Two qubits with ZZ coupling, and two modes with transverse coupling

With Pauli matrices X, Y, Z and untruncated oscillators a and b, in units of a's quantum,
H = 0.5(Z₁ + Z₂) + Z₁Z₂ + a†a + 1.5b†b + (0.5X₁ + 0.25X₂)(a + a†) + 0.6X₁(b + b†).
Bound the ground energy E from below, by sums of squares and by constraints on the ground state's moments.

Bounds are rounded outwards (lower ones down, upper ones up). Gaps and percentages come from the printed numbers, unless stated otherwise.

H is real and commutes with Z₁Z₂(−1)^(a†a + b†b). A Ritz state with up to 10 quanta gives E ≤ −1.4002484, which is S ≈ 0.400 below the uncoupled level at −1.000. Dropping the squares A†A with A = 0.5X₁ + 0.25X₂ + a and 1.5A†A with A = 0.4X₁ + b leaves −0.5525 + 0.5(Z₁ + Z₂) − 0.25X₁X₂ + Z₁Z₂, so E ≥ −1.8025, a gap of 1.0 S.

Any other squares A†A may be dropped too, if what remains acts on the qubits alone. Letting A combine a, a†, b, b† and qubit operators of the same symmetry gives −1.4594, closing 85% of that gap. Further terms in A, the best pair first, with the runners-up in brackets:
Z₁Z₂a and Z₁Z₂a†: −1.4169, 96% closed (in their place, the pair with Y₁Y₂a would reach about −1.4239 and that with Z₁Z₂b −1.4357).
Z₁Z₂b and Z₁Z₂b†: −1.4107, 97% closed (in their place, the pair with Y₁Y₂b would reach about −1.4128 and that with Z₁b −1.4150).

Pruned and rounded, such a certificate is H = R + Σ Qᵢⱼvᵢ†vⱼ, with Q positive semidefinite and given by its lower triangle:
v = (X₁, iY₁, X₂, X₁Z₂, iY₁Z₂, a, a†, b, b†),
Q = [0.808; −0.142, 0.03; 0.013, 0.004, 0.105; 0.146, −0.035, −0.052, 0.07; −0.481, 0.095, 0.013, −0.117, 0.322; 0.288, −0.046, 0.284, −0.072, −0.154, 0.915; 0.212, −0.046, −0.034, 0.072, −0.154, 0, 0.085; 0.47, −0.027, 0.017, −0.041, −0.093, −0.049, −0.01, 1.469; 0.13, −0.027, −0.017, 0.041, −0.093, 0.01, 0.049, 0, 0.031].
Expanding reproduces H's terms with oscillators, for example:
X₁a: 0.288 + 0.212 = 0.5
X₂a: 0.284 − 0.034 = 0.25
X₁b: 0.47 + 0.13 = 0.6
a†a: 0.915 + 0.085 = 1
b†b: 1.469 + 0.031 = 1.5
iY₁a: 0.046 − 0.046 = 0
iY₁b: 0.027 − 0.027 = 0
X₂b: 0.017 − 0.017 = 0
X₁Z₂a: −0.072 + 0.072 = 0
iY₁Z₂a: 0.154 − 0.154 = 0
What remains is R = −1.451 − 0.018(Z₁ − Z₂) − 0.026(X₁X₂ + Y₁Y₂) − 0.032Z₁Z₂, whose lowest eigenvalue gives E ≥ −1.483. This short version closes 79% of the first gap.

Allowing every A that is linear in the oscillators is the same as minimizing ⟨H⟩ over moments of degree 2 with all ⟨A†A⟩ ≥ 0, and gives −1.4101. An eigenstate also has ⟨[H, O]⟩ = 0, which that optimum violates. Of the most violated cases, these four gain most, with shares from unrounded bounds:
[H, X₁a] = −0.5 − 0.25X₁X₂ − X₁a + iY₁a + 2iY₁Z₂a has the mean 0.038. Imposed alone, it closes 9.0% of what is left.
[H, X₂a] = −0.25 − 0.5X₁X₂ − X₂a + iY₂a + 2iZ₁Y₂a has the mean 0.030. Imposed alone, it closes 4.5% of what is left.
[H, X₁Z₂a] = −0.5Z₂ − 0.25iX₁Y₂ + 2iY₁a − X₁Z₂a + iY₁Z₂a − 0.5i(X₁Y₂a² + X₁Y₂a†a) has the mean −0.024. Imposed alone, it closes 3.6% of what is left.
[H, X₁b] = −0.6 − 1.5X₁b + iY₁b + 2iY₁Z₂b has the mean 0.024. Imposed alone, it closes 2.3% of what is left.
A ground state has ⟨O†[H, O]⟩ ≥ 0 as well, since O cannot lower its energy. The cases that limit the fourth moments are
O = a²: ⟨X₁a†²a + 0.5X₂a†²a + 2a†²a²⟩ ≤ 0.
O = ab: ⟨0.6X₁a†b†a + 0.5X₁a†b†b + 0.25X₂a†b†b + 2.5a†b†ab⟩ ≤ 0.
O = b²: ⟨1.2X₁b†²b + 3b†²b²⟩ ≤ 0.

In the table O runs over the products whose commutator fits the degree, and ⟨Oᵢ†[H, Oⱼ]⟩ is a positive matrix.
constraints | moments | lower bound | gap/S | time
degree 2: squares | 65 | −1.4101 | 0.025 | 20 ms
and [H, O] | 65 | −1.4021 | 0.0046 | 10 ms
and O†[H, O] | 65 | −1.4019 | 0.0041 | 50 ms
degree 4: squares alone | 291 | −1.4101 | 0.025 | 0.3 s
and O†[H, O] for O = a², ab, b² | 291 | −1.40042 | 4.3e-4 | 0.1 s
and [H, O] | 291 | −1.400277 | 7.2e-5 | 0.2 s
and O†[H, O] | 291 | −1.4002574* | 2.3e-5 | 0.8 s
*Proved, but the solver was too inaccurate to tell whether these constraints give more.
Squares of degree 4 alone gain nothing, as their quartic terms cannot cancel. The solver's residuals are bounded with the ground state's ‖aᵏψ‖ ≤ 0.75ᵏ and ‖bᵏψ‖ ≤ 0.4ᵏ, which follow from taking those powers for O. Maximizing ⟨H⟩ under the last row's constraints gives E ≤ −1.4002439 with no trial state.

With ⟨H⟩ held below the Ritz bound, the sixth row encloses these moments of the equal mixture of ground states:
moment | first row's optimum (uncertified) | proved
⟨Z₁⟩ | 0.237 | [0.2662, 0.2665]
⟨Z₂⟩ | −0.451 | [−0.4804, −0.4801]
⟨Z₁Z₂⟩ | −0.675 | [−0.6837, −0.6834]
⟨X₁a⟩ | −0.460 | [−0.4308, −0.4306]
⟨X₂a⟩ | −0.396 | [−0.3678, −0.3676]
⟨X₁b⟩ | −0.288 | [−0.2750, −0.2748]
⟨a²⟩ | 0.329 | [0.3072, 0.3074]
⟨a†a⟩ | 0.239 | [0.2099, 0.2100]
⟨b†b⟩ | 0.091 | [0.0831, 0.0833]